Bazley against Temple for masses 3, 1 and 20 and charges −1/2, −1 and 2

In the 3D continuum (ħ = 1), three particles with masses 3, 1 and 20 and charges −1/2, −1 and 2 have
H = p₁²/6 + p₂²/2 + p₃²/40 + 1/(2r₁₂) − 1/r₁₃ − 2/r₂₃.
E is the bottom of the spectrum at zero total momentum.

Final and intermediate bounds are rounded outwards (lower ones down, upper ones up), with the masses around a fixed centre rounded up. Gaps come from the printed bounds.

1. Bazley's projection. Since p₃² = (p₁ + p₂)² = p₁²/3 − p₂²/2 + (3/2)((2/3)p₁ + p₂)², the kinetic energy is at least that of masses 20/7 and 1.03 around a fixed centre. Without 1/(2r₁₂) the ground state is exp(−20r₁₃/7 − 2.06r₂₃), at −10/7 − 2.06 = −1221/350, and the next level is 15/14 higher. That alone gives E ≥ −3.4886. The bare ground state has ⟨r₁₂⟩ = 3/(40/7) + 3/4.12 − (3·(20/7)² + 7·(20/7)·2.06 + 3·2.06²)/(2·(1721/350)³) ≤ 0.9234, so by Cauchy–Schwarz 1/(2r₁₂) is at least (1/2)/0.9234 times its projector. That lifts this one state and leaves the next level where it is.
E ≥ −1221/350 + min((1/2)/0.9234, 15/14) ≥ −2.9471. It also shows that H's second level is at least −2.4172.

2. Unscreened exponents. For ψ = exp(−2.61r₁₃ − 1.9r₂₃),
Hψ/ψ = −3.2009025 + 0.0005/r₁₃ − 0.005/r₂₃ + 1/(2r₁₂) − 0.24795·cos θ, with θ the angle at 3.
1/r₁₃ has mean and standard deviation 2.61, and 1/r₂₃ has 1.9; cos θ has mean 0 and variance 1/3. These are independent. Particle 2's cloud has the potential 1/r − (1.9 + 1/r)e^(−3.8r), and ⟨1/r₁₂²⟩ = ∫k dk/((1 + k²/27.2484)(1 + k²/14.44))².
⟨1/r₁₂⟩ = 2.61·1.9·(2.61² + 3·2.61·1.9 + 1.9²)/4.51³ ≈ 1.3676329
⟨1/r₁₂²⟩ = 2·4.959²·10.4221/3.2021² − 8·4.959⁴·ln(2.61/1.9)/3.2021³ ≈ 3.2080278, so Var(1/r₁₂) ≈ 1.3376
⟨1/(r₁₂r₁₃)⟩ = 2.61²·1.9·6.41/4.51² ≈ 4.0788672, so their covariance is about 0.50935
⟨1/(r₁₂r₂₃)⟩ = 1.9²·2.61·7.12/4.51² ≈ 3.2981820, so their covariance is about 0.69968
⟨cos θ/r₁₂⟩ = 4.959²/4.51³ ≈ 0.26808
H's mean is −3.2009025 + 0.0005·2.61 − 0.005·1.9 + (1/2)·1.3676329, between −2.5253 and −2.5252, so E ≤ −2.5252. Its variance, about (0.0005·2.61)² + (0.005·1.9)² + 0.24795²/3 + (1/4)·1.3376 + 0.0005·0.50935 − 0.005·0.69968 − 0.24795·0.26808, is at most 0.2853.
Temple's inequality, mean − variance/(second level − mean), gives E ≥ −2.5253 − 0.2853/(2.5252 − 2.4172) ≥ −5.1670.

3. Screened exponents. For ψ = exp(−2.3r₁₃ − 1.7r₂₃),
Hψ/ψ = −15187/6000 − 71/(600r₁₃) − 0.215/r₂₃ + 1/(2r₁₂) − 0.1955·cos θ.
1/r₁₃ has mean and standard deviation 2.3, and 1/r₂₃ has 1.7.
⟨1/r₁₂⟩ = 2.3·1.7·(2.3² + 3·2.3·1.7 + 1.7²)/4³ ≈ 1.216377
⟨1/r₁₂²⟩ = 2·3.91²·8.18/2.4² − 8·3.91⁴·ln(2.3/1.7)/2.4³ ≈ 2.536513, so Var(1/r₁₂) ≈ 1.0569
⟨1/(r₁₂r₁₃)⟩ = 2.3²·1.7·5.7/4² ≈ 3.203756, so their covariance is about 0.40609
⟨1/(r₁₂r₂₃)⟩ = 1.7²·2.3·6.3/4² ≈ 2.617256, so their covariance is about 0.54942
⟨cos θ/r₁₂⟩ = 3.91²/4³ ≈ 0.23888
H's mean is −15187/6000 − (71/600)·2.3 − 0.215·1.7 + (1/2)·1.216377, between −2.5607 and −2.5606, so E ≤ −2.5606. Its variance, about ((71/600)·2.3)² + (0.215·1.7)² + 0.1955²/3 + (1/4)·1.0569 − (71/600)·0.40609 − 0.215·0.54942 − 0.1955·0.23888, is at most 0.2718.
Temple's inequality gives E ≥ −2.5607 − 0.2718/(2.5606 − 2.4172) ≥ −4.4561.

4. Retuned exponents, aimed at Temple's bound. For ψ = exp(−2.45r₁₃ − 1.77r₂₃),
Hψ/ψ = −1677151/600000 − 73/(1200r₁₃) − 0.1415/r₂₃ + 1/(2r₁₂) − 0.216825·cos θ.
1/r₁₃ has mean and standard deviation 2.45, and 1/r₂₃ has 1.77.
⟨1/r₁₂⟩ = 2.45·1.77·(2.45² + 3·2.45·1.77 + 1.77²)/4.22³ ≈ 1.277838
⟨1/r₁₂²⟩ = 2·4.3365²·9.1354/2.8696² − 8·4.3365⁴·ln(2.45/1.77)/2.8696³ ≈ 2.801256, so Var(1/r₁₂) ≈ 1.1684
⟨1/(r₁₂r₁₃)⟩ = 2.45²·1.77·5.99/4.22² ≈ 3.573612, so their covariance is about 0.44291
⟨1/(r₁₂r₂₃)⟩ = 1.77²·2.45·6.67/4.22² ≈ 2.874839, so their covariance is about 0.61307
⟨cos θ/r₁₂⟩ = 4.3365²/4.22³ ≈ 0.25023
H's mean is −1677151/600000 − (73/1200)·2.45 − 0.1415·1.77 + (1/2)·1.277838, between −2.5559 and −2.5558, so E ≤ −2.5558. Its variance, about ((73/1200)·2.45)² + (0.1415·1.77)² + 0.216825²/3 + (1/4)·1.1684 − (73/1200)·0.44291 − 0.1415·0.61307 − 0.216825·0.25023, is at most 0.2248.
Temple's inequality gives E ≥ −2.5559 − 0.2248/(2.5558 − 2.4172) ≥ −4.1779.

Result: −2.9471 ≤ E ≤ −2.5606. Relative to the trial state's total binding, 2.5606, the gaps are 36.2% (no repulsion), 15.1% (Bazley), 102% (Temple, unscreened exponents), 74.0% (Temple, screened exponents) and 63.2% (Temple, retuned exponents). A large basis gives −2.5759 (uncertified), 0.3712 above the lower bound and 0.0153 below the upper. By Eckart's inequality, the ground state's weight in exp(−2.3r₁₃ − 1.7r₂₃) is at least (2.5606 − 2.4172)/(2.9471 − 2.4172) ≥ 0.27.